Cutting a C₁₂H₁₂ dianion with one hexagon into fragments: lower bounds in the Hubbard model

The neutral parent is C₁₂H₁₂, with the SMILES C=CC(C=C)=C1C=CC(=C)C=C1. Its 12 carbons, numbered in that order, have one π orbital each, and the 12 bonds are 1–2–3–4–5, 6–7–8–9–10, 11–12, 3–6, 6–12 and 9–11. The Hamiltonian is H = −t Σ hᵢⱼ + U Σ nᵢ↑nᵢ↓, where hᵢⱼ = Σσ (c†ᵢσ cⱼσ + h.c.) hops along a bond. Here t = 1 and U = 8, so energies are in units of t.

We bound E₀, the lowest energy of this finite lattice model with 14 π electrons, using interacting pieces of at most six atoms.

Bounds are rounded outwards (lower ones down, upper ones up). Gaps and percentages come from the printed numbers.

From above, the best determinant found, which breaks spin symmetry with |n↑ − n↓| up to 0.96, gives 10.984 and a Lanczos vector of spin 0 over 627,264 determinants gives E₀ ≤ 9.057, with a hopping energy of −9.43. For a lower bound, put xᵢ = nᵢ − 1 and qᵢ = xᵢ²/2. Since Σxᵢ = 2, the on-site terms equal 8Σqᵢ + 8, and any multiple μ(Σxᵢ − 2) can be subtracted. If H is cut into pieces, E₀ is at least the sum of their lowest eigenvalues, each taken over all electron numbers N and spins S (Anderson's bound).

Start with the bonds. Each term is shared equally among those of the 12 pieces that contain it. Here μ = 3.6, which leaves a constant of 15.2. Like pieces share a row.

piece | how many | N, S | energy ≥
−h₁₂ + 8q₁ + 4q₂ − 3.6x₁ − 1.8x₂ | 2 | 3, 1/2 | −0.705
−h₂₃ + 4q₂ + (8/3)q₃ − 1.8x₂ − 1.2x₃ | 6 | 2, 0 | −0.953
−h₃₆ + (8/3)(q₃ + q₆) − 1.2(x₃ + x₆) | 1 | 2, 0 | −1.071
−h₇₈ + 4(q₇ + q₈) − 1.8(x₇ + x₈) | 2 | 2, 0 | −0.829
−h₉,₁₀ + (8/3)q₉ + 8q₁₀ − 1.2x₉ − 3.6x₁₀ | 1 | 2, 0 | −0.775

So E₀ ≥ 15.2 − 2×0.705 − 6×0.953 − 1.071 − 2×0.829 − 0.775 = 4.568. The pieces' ground states disagree: ⟨q₂⟩ is 0.094 in {2, 3} but 0.275 in {1, 2} (the symmetry-averaged trial state has 0.109). Moving a little of a term to the piece where it contributes the higher energy raises the sum.

The next table tunes the shares, then adds a free-electron piece that spans the whole graph (its minimum is −Σ|one-electron levels|), and then lets overlapping pieces trade terms Sᵢ·Sⱼ, xᵢxⱼ and longer hops that cancel in the sum. Each entry has its own tuned μ. A piece that lies inside a larger one is dropped. A linking piece is a bond that those rings miss, with its neighbours if that makes at most six.

pieces | how many | atoms in each | equal | tuned | free piece | trades | gap/hopping energy | seconds
bonds | 12 | 2 | 4.600 | 4.857 | 5.524 | 5.524 | 37% | 0.8
stars (an atom and its neighbours) | 9 | 3–4 | 7.285 | 7.930 | 7.930 | 7.988 | 11% | 2.0
connected triples | 15 | 3 | 6.508 | 7.218 | 7.218 | 7.526 | 16% | 1.5
hexagons with linking pieces | 5 | 4–6 | 7.571 | 8.488 | 8.488 | 8.631 | 4.5% | 8.6
connected sets of four | 21 | 4 | 7.028 | 8.109 | 8.109 | 8.194 | 9.2% | 3.6
bonds with all their neighbours | 9 | 4–6 | 7.377 | 8.347 | 8.347 | 8.507 | 5.8% | 8.1

For the hexagons with linking pieces, the three steps remove 62%, 0% and 10% of the equal shares' gap.

Here is a whole certificate on the hexagons with linking pieces, with the shares from the column “tuned” rounded. Here μ = 3, which leaves a constant of 14. Copies are images under the symmetries of H. A piece's slack is its mean in the symmetry-averaged trial state less its bound.

piece | copies | N, S | energy ≥ | slack
−h₁₂ − 0.7h₂₃ − 0.2h₃₄ − 0.3h₃₆ + 8q₁ + 7.3q₂ + 3.1q₃ + 0.4q₄ + 0.6q₆ − 3x₁ − 2.9x₂ − 1.1x₃ − 0.2x₆ | 2 | 6, 0 | −1.029 | 0.103
−0.1(h₂₃ + h₃₄ + h₆₇ + h₆,₁₂) − 0.4h₃₆ + 0.3(q₂ + q₄ + q₇ + q₁₂) + 1.8q₃ + 2.1q₆ − 0.1(x₂ + x₄ + x₇ + x₁₂) − 0.8(x₃ + x₆) | 1 | 7, 3/2 | −0.432 | 0.124
−0.9(h₆₇ + h₆,₁₂) − (h₇₈ + h₁₁,₁₂) − 0.6(h₈₉ + h₉,₁₁) + 4.7q₆ + 7.7(q₇ + q₁₂) + 6.9(q₈ + q₁₁) + 2q₉ − 1.8x₆ − 2.9(x₇ + x₁₂) − 2.7(x₈ + x₁₁) − 0.8x₉ | 1 | 7, 1/2 | −2.331 | 0.203
−0.4(h₈₉ + h₉,₁₁) − h₉,₁₀ + 1.1(q₈ + q₁₁) + 6q₉ + 8q₁₀ − 0.3(x₈ + x₁₁) − 2.2x₉ − 3x₁₀ | 1 | 5, 1/2 | −0.730 | 0.075

So E₀ ≥ 14 − 2×1.029 − 0.432 − 2.331 − 0.730 = 8.449. The slacks of all copies add up to 0.608, which is this certificate's gap, and 34% of that lies in the piece on {1, 2, 3, 4, 6} and its image. The best entry in the table of all the cuts gives 8.631 ≤ E₀ ≤ 9.057.